A particle in a polyiamond of 31 triangles

·· ·· ▲A ▼B ▲C ·· ·· ··
▼D ▲E ▼F ▲G ▼H ▲I ▼J ··
▲K ▼L ▲M ▼N ▲O ▼P ▲Q ▼R
▼S ▲T ▼U ▲V ▼W ▲X ▼Y ▲Z
·· ▼a ·· ▼b ▲c ▼d ▲e ··

These equilateral triangles of side 1 are joined along their common edges. Bound the lowest eigenvalue λ₁ of the continuum −∇² with hard walls. Then enclose the next levels.

Bounds are rounded outwards (lower ones down, upper ones up), and the tabulated levels μ are rounded down. Gaps and ratios come from the printed bounds.

The area is 31√3/4, so Faber–Krahn gives λ₁ ≥ 1.353. Along the three lattice directions, chord lengths ℓ are at most (5, 4, 4) in F, G, N, O and W; (4, 4, 4) in E, H, I, L, M, P, U and V; (5, 4, 3) in X. Each chord costs at least π²/ℓ², |∇ψ|² is 2/3 of the three squared derivatives' sum, and no triangle, listed or not, has a smaller Σ1/ℓ² than the first, so λ₁ ≥ (2π²/3)(1/25 + 1/16 + 1/16) ≥ 1.085.

Crouzeix–Raviart functions are linear on each triangle and match only at edge midpoints. Their lowest level μ obeys μu = 16u − 4s, where s sums u over the other edges of an edge's two triangles. By Collatz–Wielandt, the largest s/u for any positive u on the 37 inner edges bounds μ from below:

edge | u | s | s/u ≤
AB | 12 | 31 + 13 = 44 | 3.667
AF | 31 | 12 + 43 + 58 = 113 | 3.646
BC | 13 | 12 + 34 = 46 | 3.539
CH | 34 | 13 + 60 + 50 = 123 | 3.618
DE | 24 | 43 + 44 = 87 | 3.625
EF | 43 | 31 + 24 + 44 + 58 = 157 | 3.652
EL | 44 | 24 + 43 + 33 + 61 = 161 | 3.660
FG | 58 | 31 + 43 + 60 + 77 = 211 | 3.638
GH | 60 | 34 + 58 + 77 + 50 = 219 | 3.650
GN | 77 | 58 + 60 + 79 + 85 = 282 | 3.663
HI | 50 | 34 + 60 + 30 + 58 = 182 | 3.640
IJ | 30 | 50 + 58 = 108 | 3.600
IP | 58 | 50 + 30 + 76 + 56 = 212 | 3.656
KL | 33 | 44 + 15 + 61 = 120 | 3.637
KS | 15 | 33 + 22 = 55 | 3.667
LM | 61 | 44 + 33 + 79 + 67 = 223 | 3.656
MN | 79 | 77 + 61 + 67 + 85 = 290 | 3.671
MU | 67 | 61 + 79 + 46 + 60 = 246 | 3.672
NO | 85 | 77 + 79 + 76 + 80 = 312 | 3.671
OP | 76 | 58 + 85 + 80 + 56 = 279 | 3.672
OW | 80 | 85 + 76 + 67 + 65 = 293 | 3.663
PQ | 56 | 58 + 76 + 27 + 43 = 204 | 3.643
QR | 27 | 56 + 43 = 99 | 3.667
QY | 43 | 56 + 27 + 48 + 25 = 156 | 3.628
ST | 22 | 15 + 46 + 19 = 80 | 3.637
TU | 46 | 67 + 22 + 19 + 60 = 168 | 3.653
Ta | 19 | 22 + 46 = 68 | 3.579
UV | 60 | 67 + 46 + 67 + 40 = 220 | 3.667
VW | 67 | 80 + 60 + 40 + 65 = 245 | 3.657
Vb | 40 | 60 + 67 + 17 = 144 | 3.600
WX | 65 | 80 + 67 + 48 + 42 = 237 | 3.647
XY | 48 | 43 + 65 + 42 + 25 = 175 | 3.646
Xd | 42 | 65 + 48 + 21 + 18 = 152 | 3.620
YZ | 25 | 43 + 48 = 91 | 3.640
bc | 17 | 40 + 21 = 61 | 3.589
cd | 21 | 42 + 17 + 18 = 77 | 3.667
de | 18 | 42 + 21 = 63 | 3.500

So μ ≥ 16 − 4×246/67 = 88/67, from MU. Liu's bound 1/λ₁ ≤ 1/μ + (0.1893h)² allows for what such functions miss on triangles of side h. With h = 1 it gives λ₁ ≥ 1.254. From above, take a continuous piecewise linear ψ with these values on the lattice with h = 1/2, where dots lie on the wall:

             ·   ·   ·
           ·   3   3   ·
 ·   ·   ·   6   8   6   ·   ·   ·
   ·   3   9  13  13   9   4   ·
     ·   9  15  17  16  10   ·   ·   ·
   ·   7  14  18  19  16   9   3   ·
 ·   4  10  15  18  17  13   7   ·
   ·   4   8  11  14  13   8   3   ·
     ·   2   ·   7   9   7   ·   ·   ·
       ·   ·   ·   4   4   2   ·
         ·       ·   ·   ·   ·   ·

With Σψ² = 4936 and Σψψ′ = 13197 over neighbouring pairs, λ₁ ≤ 32(14808 − 13197)/(14808 + 13197) ≤ 1.841. On finer meshes, the same two methods give:

h | edges | μ | lower | upper | gap/upper | time
1/2 | 167 | 1.562 | 1.540 | 1.832 | 16% | 9 ms
1/4 | 706 | 1.631 | 1.625 | 1.733 | 6.2% | 20 ms
1/8 | 2900 | 1.6588 | 1.657 | 1.699 | 2.5% | 40 ms
1/16 | 11752 | 1.6698 | 1.669 | 1.686 | 1.0% | 0.8 s (also bounding λ₂ to λ₉)

The finest mesh also proves λ₂ ≥ ρ = 3.74. For a normalized trial state u of energy Λ < ρ and a field σ with div σ = −Λu, let η² = ∫|σ − ∇u|². Lehmann–Goerisch gives 1/λ₁ ≤ 1/Λ + ρη²/(Λ²(ρ − Λ)).

degree | triangles | η² | lower | upper Λ | gap/upper | time
2 | 124 | 0.0304 | 1.644 | 1.6989 | 3.2% | 10 ms
4 | 124 | 0.0076 | 1.668 | 1.6823 | 0.85% | 20 ms
2 | 264, graded | 0.00413 | 1.6736 | 1.68112 | 0.45% | 20 ms
4 | 404, graded | 3.6×10⁻⁵ | 1.677460 | 1.677526 | 0.0039% | 40 ms

With λ₆ ≥ 8.29 and five trial states of degree 4, the matrix form of the same bound gives:

level | Liu, h = 1/16 | lower | upper | upper over λ₁'s
2 | 3.741 | 3.75581 | 3.75602 | 2.24
3 | 4.436 | 4.45832 | 4.45872 | 2.66
4 | 6.593 | 6.61833 | 6.61916 | 3.95
5 | 7.495 | 7.5298 | 7.5323 | 4.49